Driven Jaynes–Cummings model: bounds on ⟨a†a⟩

A doublet (σz = ±1, σ₊ = σ₋† = |↑⟩⟨↓|) couples to an untruncated oscillator a. In units of a's quantum,
H = a†a + 0.25σz + 0.6(aσ₊ + a†σ₋) + 0.25(σ₊ + σ₋).
Enclose ⟨a†a⟩ in the lowest of the states that H connects to |0,↓⟩ (no quanta).

Bounds are rounded outwards (lower ones down, upper ones up), and pivots are rounded down. Widths come from the printed numbers.

aσ₊ annihilates |0,↓⟩, and σ₊ and a†σ₋ alternately generate |0,↓⟩, |0,↑⟩, |1,↓⟩, |1,↑⟩, |2,↓⟩, …. In this chain d(n) = ⟨n|H|n⟩ and β(n) = ⟨n−1|H|n⟩², counting sites from 0.
|j,↓⟩: d(2j) = j − 0.25, β(2j) = 0.36j.
|j,↑⟩: d(2j+1) = j + 0.25, β(2j+1) = 0.0625.
Thus d = −0.25, 0.25, 0.75, 1.25, 1.75, 2.25, 2.75, 3.25, … and β = 0, 0.0625, 0.36, 0.0625, 0.72, 0.0625, 1.08, 0.0625, ….

The lowest state is a trial state for H + εa†a, whose lowest level therefore obeys E(ε) ≤ E(0) + ε⟨a†a⟩. So E(0) is needed from above, and E(±ε) from below. The state ψ = (100, −70, 37, −7, 3) has Σψ² = 16327 and Σdψ² = −2500 + 1225 + 1026.75 + 61.25 + 15.75 = −171.25, and the links subtract 2(7000√0.0625 + 2590√0.36 + 259√0.0625 + 21√0.72) ≥ 6773.1, so ⟨H⟩ ≤ (−171.25 − 6773.1)/16327 ≤ −0.4253. Its own value of a†a, (1369 + 49 + 18)/16327 ≈ 0.0880, is no bound.

For ε = 0.05, d(2j) = 1.05j − 0.25 and d(2j+1) = 1.05j + 0.25. For any weight q > 0, a link can lower the energy by at most qψ(n)² + (β/q)ψ(n−1)², by a completed square. So H ≥ diag R, with R(n) = d(n) − q(n) − β(n+1)/q(n+1) and q(0) = 0. The weights q(2j) = 0.8j and q(2j+1) = 1 give
R(2j) = 1.05j − 0.25 − 0.8j − 0.0625 = 0.25j − 0.3125,
R(2j+1) = 1.05j + 0.25 − 1 − 0.45 = 1.05j − 1.2.
Beyond site 4, R(n) ≥ R(6) = 0.4375 ≥ x = −0.4213, so there the pivots of H − x, eliminated inwards by p(n) = d(n) − x − β(n+1)/p(n+1), are at least q(n). From q(5) = 1, rounding down:
p(4): 2.2713 − 0.0625/1 → 2.2088
p(3): 1.7213 − 0.72/2.2088 → 1.3953
p(2): 1.2213 − 0.0625/1.3953 → 1.1765
p(1): 0.6713 − 0.36/1.1765 → 0.3653
p(0): 0.1713 − 0.0625/0.3653 → 0.0002
All are positive, so E(0.05) ≥ −0.4213.

For ε = −0.05, d(2j) = 0.95j − 0.25 and d(2j+1) = 0.95j + 0.25. The same q gives R(2j) = 0.15j − 0.3125 and R(2j+1) = 0.95j − 1.2. Beyond site 4, R(n) ≥ R(6) = 0.1375 ≥ x = −0.4302, and from q(5) = 1:
p(4): 2.0802 − 0.0625/1 → 2.0177
p(3): 1.6302 − 0.72/2.0177 → 1.2733
p(2): 1.1302 − 0.0625/1.2733 → 1.0811
p(1): 0.6802 − 0.36/1.0811 → 0.3472
p(0): 0.1802 − 0.0625/0.3472 → 0.0001
So E(−0.05) ≥ −0.4302.

Hence ⟨a†a⟩ ≥ (−0.4213 + 0.4253)/0.05 = 0.08 and ⟨a†a⟩ ≤ (−0.4253 + 0.4302)/0.05 = 0.098. With more digits in the energies, and ⟨a†a⟩ ≈ 0.0888 as the scale:
last site kept | ε | lower | upper | width/⟨a†a⟩
2 | ±0.1 | 0.02 | 0.15 | 1.5
2 | ±0.01 | −0.43 | 0.61 | 12
2 | ±0.001 | −5.1 | 5.3 | 117
4 | ±0.1 | 0.079 | 0.101 | 0.25
4 | ±0.01 | 0.0850 | 0.0929 | 0.089
4 | ±0.001 | 0.059 | 0.118 | 0.66
8 | ±0.1 | 0.079 | 0.100 | 0.24
8 | ±0.01 | 0.0878 | 0.0899 | 0.024
8 | ±0.001 | 0.08873 | 0.08894 | 0.0024

The curvature −E″(0) ≈ 0.20 adds about 0.20|ε| to the width at small ε, while errors in the energies are divided by |ε|. From the row with last site 8 and ε = ±0.001, 0.08873 ≤ ⟨a†a⟩ ≤ 0.08894.